6 to 40 fermions held together by a Yukawa potential in two dimensions

N identical fermions move in the two-dimensional continuum at zero total momentum, with H = Σpᵢ²/2m + Σv(rᵢⱼ) over all pairs and v(r) = −exp(−0.2r)/r. Units are ħ = m = 1. They have two spin states. Bound the bottom E of the spectrum when these hold 3 + 3, 5 + 5, 6 + 6 or 20 + 20 particles.

Bounds are rounded outwards (lower ones down, upper ones up), with each boson energy in the summary rounded up. Gaps come from the printed numbers.

Pairs. At zero total momentum H is the sum over pairs of ap² + v with a = 2/N (Hall–Post), so an even pair is above that operator's lowest even level, and an odd pair above its lowest odd one (0 if there is none). Even pairs outnumber odd ones by at most Σ(column − row) over the Young diagram whose columns are the spin populations.
Stars. H is also half the sum, over each choice of a central particle, of the others moving independently around it in ap² + v with a = 1/(N − 1) (Lévy-Leblond). They must fill its levels by Pauli's rule. Let Fₙ be the sum of the lowest n states; labels such as 1p count the levels within a partial wave. A spin state with n particles then contributes [(N − n)Fₙ + nFₙ₋₁]/2.
Upper bounds come from determinants of oscillator orbitals, the lowest being exp(−r²/2s), filled in the order x, y, xx, xy, …. With Q quanta, their internal kinetic energy is (Q + (N − 1))/2s, and their potential energy is a sum of Talmi integrals Iₖ, the means of v in the densities r²ᵏ exp(−r²/2s). As v is concave in r², any tangent α + λr² lies above it, and that solvable problem bounds E from the same side (envelope theory).

N = 3 + 3. At a = 1/3 the even and odd levels are at least −2.807 and −0.169. The diagram gives −3, so at least 9 of the 15 pairs are odd, and E ≥ 6 × (−2.807) + 9 × (−0.169) ≥ −18.37. At a = 1/5 the lowest states are at or above −4.804 (1s), −0.381 (2s) and −0.378 (1p ×2), so E ≥ 3 F₃ + 3 F₂ = 3 × (−5.563) + 3 × (−5.185) ≥ −32.25. The determinant has Q = 4 and ⟨H⟩ = 4.5/s + 5I₀ + 8I₁ + 2I₂. At s = 0.564, I₀, I₁, … ≈ −1.486, −0.6599, −0.4570, so ⟨H⟩ ≈ 7.98 − 13.62 and E ≤ −5.64. The tangent at r = 2.35 has α ≈ −0.4614 and λ ≈ 0.03540, so E ≤ 15α + 9√(12λ) ≤ −1.05.

N = 5 + 5. At a = 1/5 the even and odd levels are at least −4.804 and −0.378. The diagram gives −15, so at least 30 of the 45 pairs are odd, and E ≥ 15 × (−4.804) + 30 × (−0.378) ≥ −83.4. At a = 1/9 the lowest states are at or above −8.803 (1s), −0.815 (2s), −0.813 (1p ×2) and −0.197 (3s), so E ≥ 5 F₅ + 5 F₄ = 5 × (−11.441) + 5 × (−11.244) ≥ −113.5. The determinant has Q = 12 and ⟨H⟩ = 10.5/s + (681/64)I₀ + (399/16)I₁ − (117/32)I₂ + (159/16)I₃ + (201/64)I₄. At s = 0.442, I₀, I₁, … ≈ −1.701, −0.7654, −0.5349, −0.4213, −0.3512, so ⟨H⟩ ≈ 23.8 − 40.5 and E ≤ −16.7. The tangent at r = 2.38 has α ≈ −0.4537 and λ ≈ 0.03401, so E ≤ 45α + 21√(20λ) ≤ −3.0.

N = 6 + 6. At a = 1/6 the even and odd levels are at least −5.804 and −0.486. The diagram gives −24, so at least 45 of the 66 pairs are odd, and E ≥ 21 × (−5.804) + 45 × (−0.486) ≥ −143.8. At a = 1/11 the lowest states are at or above −10.802 (1s), −1.035 (2s), −1.033 (1p ×2), −0.271 (3s) and −0.270 (2p ×2), so E ≥ 6 F₆ + 6 F₅ = 6 × (−14.444) + 6 × (−14.174) ≥ −171.8. The determinant has Q = 16 and ⟨H⟩ = 13.5/s + 14I₀ + 38I₁ − 10I₂ + 18I₃ + 6I₄. At s = 0.36, I₀, I₁, … ≈ −1.903, −0.8652, −0.6089, −0.4822, −0.4038, so ⟨H⟩ ≈ 37.5 − 64.5 and E ≤ −27.0. The tangent at r = 2.16 has α ≈ −0.5158 and λ ≈ 0.04613, so E ≤ 66α + 27√(24λ) ≤ −5.6.

N = 20 + 20. At a = 1/20 the even and odd levels are at least −19.81 and −2.03. The diagram gives −360, so at least 570 of the 780 pairs are odd, and E ≥ 210 × (−19.81) + 570 × (−2.03) ≥ −5318. At a = 1/39 the lowest states are at or above −38.81 (1s), −4.14 (2s, 1p ×2), −1.37 (3s, 2p ×2, 1d ×2), −0.62 (4s, 3p ×2, 2d ×2), −0.61 (1f ×2) and −0.31 (5s, 4p ×2, 3d ×2), so E ≥ 20 F₂₀ + 20 F₁₉ = 20 × (−63.64) + 20 × (−63.33) ≥ −2540. The determinant has Q = 130 and ⟨H⟩ = 84.5/s + ⟨V⟩. At s = 0.17, ⟨H⟩ ≈ 497 − 869 and E ≤ −372. The tangent at r = 2 has α ≈ −0.5698 and λ ≈ 0.05865, so E ≤ 780α + 169√(80λ) ≤ −78.

Summary. The first bound puts every pair in the even level. The gap is between the best lower bound and the upper one, relative to the size of the lower bound.
N | no Pauli rule | parity | stars | upper bound | gap
3 + 3 | −42.11 | −18.37 | −32.25 | −5.64 | 69% (parity)
5 + 5 | −216.2 | −83.4 | −113.5 | −16.7 | 80% (parity)
6 + 6 | −383.1 | −143.8 | −171.8 | −27.0 | 81% (parity)
20 + 20 | −15452 | −5318 | −2540 | −372 | 85% (stars)
Subtracting the energy of a Gaussian state of as many bosons proves that antisymmetry costs at least −18.37 + 32.44 = 14.07 for N = 6, −83.4 + 167.8 = 84.4 for N = 10, −143.8 + 298.0 = 154.2 for N = 12 and −2540 + 12096 = 9556 for N = 40.